20 bosons with Coulomb and harmonic forces in 3D

In the 3D continuum (ħ = 1), 20 bosons have H = Σ pᵢ²/2 + Σ (−1/rᵢⱼ + rᵢⱼ²/10), with 190 pairs. Bound the lowest energy E at zero total momentum.

Final and intermediate bounds are rounded outwards (lower ones down, upper ones up), with their coefficients rounded in the safe direction. Gaps come from the printed numbers.

1. Hall and Post's identity. At zero total momentum Σ pᵢ² = Σ (pᵢ − pⱼ)²/20, so H is 1/10 of a sum over pairs of h = −∇² − 10/r + r².

2. A Coulomb envelope. Positive powers of r are convex in 1/r, so they lie above their tangents, and −∇² − g/r ≥ −g²/(2ℓ + 2)² at angular momentum ℓ.
Touching at r = 0.2, h ≥ −∇² + 0.12 − 10.016/r ≥ 0.12 − 10.016²/4 ≥ −24.97.
So E ≥ 19(−24.97) ≥ −474.5.

3. Local energies. If φu > 0 and Q = r(h − ε)(φu)/φ ≥ 0, then h ≥ ε at that angular momentum, by Barta's inequality. The polynomial u is the series solution of Q = 0, cut off and rounded down.
ε = −35, φ = exp(−5.3r − 0.25r²): Q = −ru″ − (2 − 10.6r − r²)u′ + (0.6 + 8.41r − 5.3r² + 0.75r³)u.
Then u = 1 + 0.3r gives Q ≥ 11.7r − 2.48r² − 0.84r³ + 0.225r⁴ ≥ r(r − 3.6)²(0.78 + 0.225r), term by term.
ε = −31, φ = exp(−5.3r − 0.25r²): Q = −ru″ − (2 − 10.6r − r²)u′ + (0.6 + 4.41r − 5.3r² + 0.75r³)u.
Then u = 1 + 0.3r + 1.2r² gives Q ≥ 0.57r + 22.4r² + 6.85r³ − 6.14r⁴ + 0.9r⁵ ≥ r²(r − 3.9)²(0.88 + 0.9r), term by term.
ε = −26.6, φ = exp(−5.3r − 0.25r²): Q = −ru″ − (2 − 10.6r − r²)u′ + (0.6 + 0.01r − 5.3r² + 0.75r³)u.
Then u = 1 + 0.3r + 0.56r² + 0.60r³ gives Q ≥ 0.01r + 0.011r² + 19.7r³ − 0.937r⁴ − 2.76r⁵ + 0.45r⁶ ≥ r³(r − 4.26)²(1.074 + 0.45r), term by term.
ε = −24.94, φ = exp(−5.3r − 0.25r²): Q = −ru″ − (2 − 10.6r − r²)u′ + (0.6 − 1.65r − 5.3r² + 0.75r³)u.
Then u = 1 + 0.3r + 0.285r² + 0.0598r³ + 0.0598r⁴ gives Q ≥ 0.0004r² + 0.00127r³ + 1.366r⁴ + 0.03734r⁵ − 0.2721r⁶ + 0.04485r⁷ ≥ r⁴(r − 3.98)²(0.08490 + 0.04485r), term by term.
The first polynomial gives E ≥ 19(−35) = −665, and the last E ≥ 19(−24.94) ≥ −473.9.

4. A trial state. With all 20 in exp(−r²/2), the relative motion has the oscillator energy 57/2, half of it kinetic, and Σ⟨1/rᵢⱼ⟩ = 190·√(2/π) ≥ 151.59 and Σ⟨rᵢⱼ²⟩ = 190·3 = 570.

5. The upper bound. Stretching that state by t gives ⟨H⟩ ≤ 57/(4t²) − 151.59/t + 57t². At t = 0.19, E ≤ −401.0.

Result: −473.9 ≤ E ≤ −401.0. Relative to the trial state's kinetic energy, (57/4)/0.19² ≈ 395, the gaps are 18.6% (Coulomb envelope), 66.8% (first polynomial) and 18.5% (last polynomial). The pair's numerical solution, which guided each ε, would give −472.7 (uncertified).

Second case. 20 bosons have H = Σ pᵢ²/2 + Σ (−1/rᵢⱼ + rᵢⱼ²/2), with 190 pairs.

1. Hall and Post's identity. At zero total momentum Σ pᵢ² = Σ (pᵢ − pⱼ)²/20, so H is 1/10 of a sum over pairs of h = −∇² − 10/r + 5r².

2. A Coulomb envelope.
Touching at r = 0.2, h ≥ −∇² + 0.6 − 10.08/r ≥ 0.6 − 10.08²/4 ≥ −24.81.
So E ≥ 19(−24.81) ≥ −471.4.

3. Local energies.
ε = −31, φ = exp(−5.3r − 0.55r²): Q = −ru″ − (2 − 10.6r − 2.2r²)u′ + (0.6 + 6.21r − 11.66r² + 3.79r³)u.
Then u = 1 + 0.3r gives Q ≥ 9.57r − 9.14r² + 0.292r³ + 1.13r⁴ ≥ r(r − 1.56)²(3.817 + 1.13r), term by term.
ε = −24.8, φ = exp(−5.3r − 0.55r²): Q = −ru″ − (2 − 10.6r − 2.2r²)u′ + (0.6 + 0.01r − 11.66r² + 3.79r³)u.
Then u = 1 + 0.3r + 0.56r² gives Q ≥ 0.01r + 1.21r² + 2.76r³ − 5.40r⁴ + 2.12r⁵ ≥ r²(r − 1.4)²(0.536 + 2.12r), term by term.
ε = −24.57, φ = exp(−5.3r − 0.55r²): Q = −ru″ − (2 − 10.6r − 2.2r²)u′ + (0.6 − 0.22r − 11.66r² + 3.79r³)u.
Then u = 1 + 0.3r + 0.52r² + 0.022r³ gives Q ≥ 0.02r + 0.006r² + 3.17r³ − 4.79r⁴ + 1.71r⁵ + 0.0833r⁶ ≥ r³(r − 1.281)²(1.9234 + 0.0833r), term by term.
ε = −24.47, φ = exp(−5.6r − 0.55r²): Q = −ru″ − (2 − 11.2r − 2.2r²)u′ + (1.2 − 3.59r − 12.32r² + 3.79r³)u.
Then u = 1 + 0.6r + 0.64r² + 0.16r³ + 0.12r⁴ gives Q ≥ 0.01r + 0.03r² + 0.0844r³ + 0.390r⁴ + 1.07r⁵ − 0.872r⁶ + 0.454r⁷ ≥ 0, as 0.872² ≤ 4·1.07·0.454.
The first polynomial gives E ≥ 19(−31) = −589, and the last E ≥ 19(−24.47) ≥ −465.0.

4. A trial state. As in the last case.

5. The upper bound. Stretching that state by t gives ⟨H⟩ ≤ 57/(4t²) − 151.59/t + 285t². At t = 0.184, E ≤ −393.3.

Result: −465.0 ≤ E ≤ −393.3. Relative to the trial state's kinetic energy, (57/4)/0.184² ≈ 421, the gaps are 18.6% (Coulomb envelope), 46.5% (first polynomial) and 17.0% (last polynomial). The pair's numerical solution would give −464.0 (uncertified).